Local energies of the spin-(½, 1) Heisenberg chain with single-ion anisotropy and a field along z

Each cell n ∈ ℤ has spins aₙ and bₙ of lengths ½ and 1 (ħ = 1), and

H = Σₙ [aₙ·bₙ + bₙ·aₙ₊₁ + (bᶻₙ)² − 0.5 (aᶻₙ + bᶻₙ)].

Bound the ground-state energy per cell, e, by Barta's inequality with Jastrow functions.

Bounds are rounded outwards (lower ones down, upper ones and ⟨H⟩ up), but values after ≈ are rounded to the nearest. Gaps come from the printed bounds.

Turning every aₙ by π about z leaves no positive off-diagonal element. The ground state is then nonnegative, so for any ψ > 0, e is an average of the local energy Hψ/ψ per cell over configurations, and at least its minimum. For spins of length s and z component m, put ψ = φ Π √binomial(2s, s + m). A step from m to m ± 1 then contributes s ∓ m in place of a square root. A pattern lists the sites in the order a₁, b₁, a₂, … and repeats. In patterns, +, 0 and − are m = 1, 0 and −1.

For φ = 1 the local energy is 1.25 on ↑+, −1.25 on ↑0, −1.75 on ↑−, −2.25 on ↓+ and −1.5 on ↑0↑−, and a search of all patterns finds nothing lower than −2.25.

For φ = Πₙ u^(bᶻₙ) v^((bᶻₙ)²), lowering aᶻₙ and raising bᶻₙ multiplies φ by u v^(2bᶻₙ + 1); lowering bᶻₙ and raising aᶻₙ₊₁, by u⁻¹ v^(−2bᶻₙ + 1) (with the values before the move).

pattern | local energy | at u = 7/6, v = 6/5
↑+ | 1.25 | 1.2500
↑0 | −0.25 − uv | −1.6500
↑− | 0.25 − 2uv⁻¹ | −1.6944
↓+ | −0.25 − 2u⁻¹v⁻¹ | −1.6786
↑0↑− | −uv⁻¹ − 0.5uv | −1.6722

Each piece of the local energy depends on at most two consecutive spins, so a configuration is a path through overlapping words, and the lowest is a cycle. The table shows a few, including the lowest from a search of them all, the pattern ↑−, so e ≥ −61/36 ≈ −1.6944.

For φ = Πₙ u^(bᶻₙ) v^(2 (aᶻₙbᶻₙ + bᶻₙaᶻₙ₊₁)) w^((bᶻₙ)²), lowering aᶻₙ and raising bᶻₙ multiplies φ by u v^(−2bᶻₙ₋₁ − 2bᶻₙ + 2aᶻₙ₊₁ − 1) w^(2bᶻₙ + 1); lowering bᶻₙ and raising aᶻₙ₊₁, by u⁻¹ v^(−2aᶻₙ + 2bᶻₙ + 2bᶻₙ₊₁ − 1) w^(−2bᶻₙ + 1).

pattern | local energy | at u = 7/6, v = 4/5, w = 7/9
↑+ | 1.25 | 1.2500
↑0 | −0.25 − uw | −1.1574
↑− | 0.25 − 2uv⁴w⁻¹ | −0.9788
↓+ | −0.25 − 2u⁻¹v⁴w⁻¹ | −1.1528
↑0↑− | −uv²w⁻¹ − 0.5uv²w | −1.2504
↑0↓0 | −0.5(u⁻¹v⁻²w + uv⁻²w) | −1.2297
↑0↓+↓0 | −1/12 − (1/3)(u⁻¹w + uv⁻²w) − (2/3)u⁻¹v²w⁻¹ | −1.2484

With words of four spins, the search finds no cycle below the pattern ↑0↑−, so e ≥ −844/675 ≈ −1.2504.

For φ = Πₙ u^(2 (aᶻₙbᶻₙ + bᶻₙaᶻₙ₊₁)) v^(2 aᶻₙaᶻₙ₊₁) w^((bᶻₙ)²) t^(bᶻₙbᶻₙ₊₁), lowering aᶻₙ and raising bᶻₙ multiplies φ by u^(−2bᶻₙ₋₁ − 2bᶻₙ + 2aᶻₙ₊₁ − 1) v^(−2aᶻₙ₋₁ − 2aᶻₙ₊₁) w^(2bᶻₙ + 1) t^(bᶻₙ₋₁ + bᶻₙ₊₁); lowering bᶻₙ and raising aᶻₙ₊₁, by u^(−2aᶻₙ + 2bᶻₙ + 2bᶻₙ₊₁ − 1) v^(2aᶻₙ + 2aᶻₙ₊₂) w^(−2bᶻₙ + 1) t^(−bᶻₙ₋₁ − bᶻₙ₊₁).

pattern | local energy | at u = 9/13, v = 9/10, w = 9/13, t = 15/16
↑+ | 1.25 | 1.2500
↑0 | −0.25 − v⁻²w | −1.1047
↑− | 0.25 − 2u⁴v⁻²w⁻¹t⁻² | −0.6822
↓+ | −0.25 − 2u⁴v⁻²w⁻¹t⁻² | −1.1822
↑+↓− | 1 − u⁻²v²w⁻¹t² | −1.1455
↑0↓0 | −u⁻²v²w | −1.1700
↑0↑0↓0 | −1/12 − (1/3)(u⁻²w + u⁻²v²w + w) | −1.1856

With words of six spins, the search finds no cycle below the pattern ↑0↑0↓0, so e ≥ −1.1856.

A matrix-product state of bond dimension 32 gives e ≤ −1.066. Each row below optimizes one factor for every product of z components of its type, but for the conserved total, whose factor affects only ⟨H⟩ and is tuned for that. Distances count places in the order above. The factors printed above were simplified, so a row of the same type can do better. A gap is the distance to −1.066 as a fraction of that bound's depth below the infinite-temperature energy of 2/3.

products | factors | e ≥ | gap | some lowest patterns | ⟨H⟩ in ψ | time without ⟨H⟩
one site | 2 | −1.665 | 35% | ↑0, ↑−, ↓+ | −0.456 | 0.01 s
pairs, distance ≤ 1 | 4 | −1.240 | 10% | ↑0↑−, ↑0↓0, ↑0↓+↓0 | −0.917 | 0.02 s
pairs, distance ≤ 2 | 6 | −1.172 | 6.1% | ↓+, ↑+↓−, ↑−↓+ | −0.981 | 0.02 s
pairs, distance ≤ 3 | 8 | −1.157 | 5.3% | ↑0↑0↓0, ↑+↑−↓+↑0↓−, ↑+↑−↓0↑+↓− | −1.011 | 0.05 s
pairs, distance ≤ 4 | 10 | −1.131 | 3.8% | ↑+↑0↓−, ↑+↑−↓0, ↑0↑0↑0↓0 | −1.026 | 0.2 s
degree ≤ 4, distance ≤ 1 | 6 | −1.240 | 10% | ↑+↓−, ↑0↑−, ↑−↓+ | −0.920 | 0.02 s
degree ≤ 4, distance ≤ 2 | 16 | −1.149 | 4.8% | ↑0↑0↓0, ↑0↓+↓0, ↑0↓+↓+↓0 | −0.946 | 0.08 s

So local energies and that state give −1.131 ≤ e ≤ −1.066. The lower bound comes from the optimized factors of the row “pairs, distance ≤ 4”, by a separate certificate that is not printed. For comparison, locally translation-invariant density matrices on seven spins give e ≥ −1.094 (1 s), a gap of 0.028, which is 2.3 times narrower than the 0.065 of local energies. Altogether, with those density matrices, −1.094 ≤ e ≤ −1.066.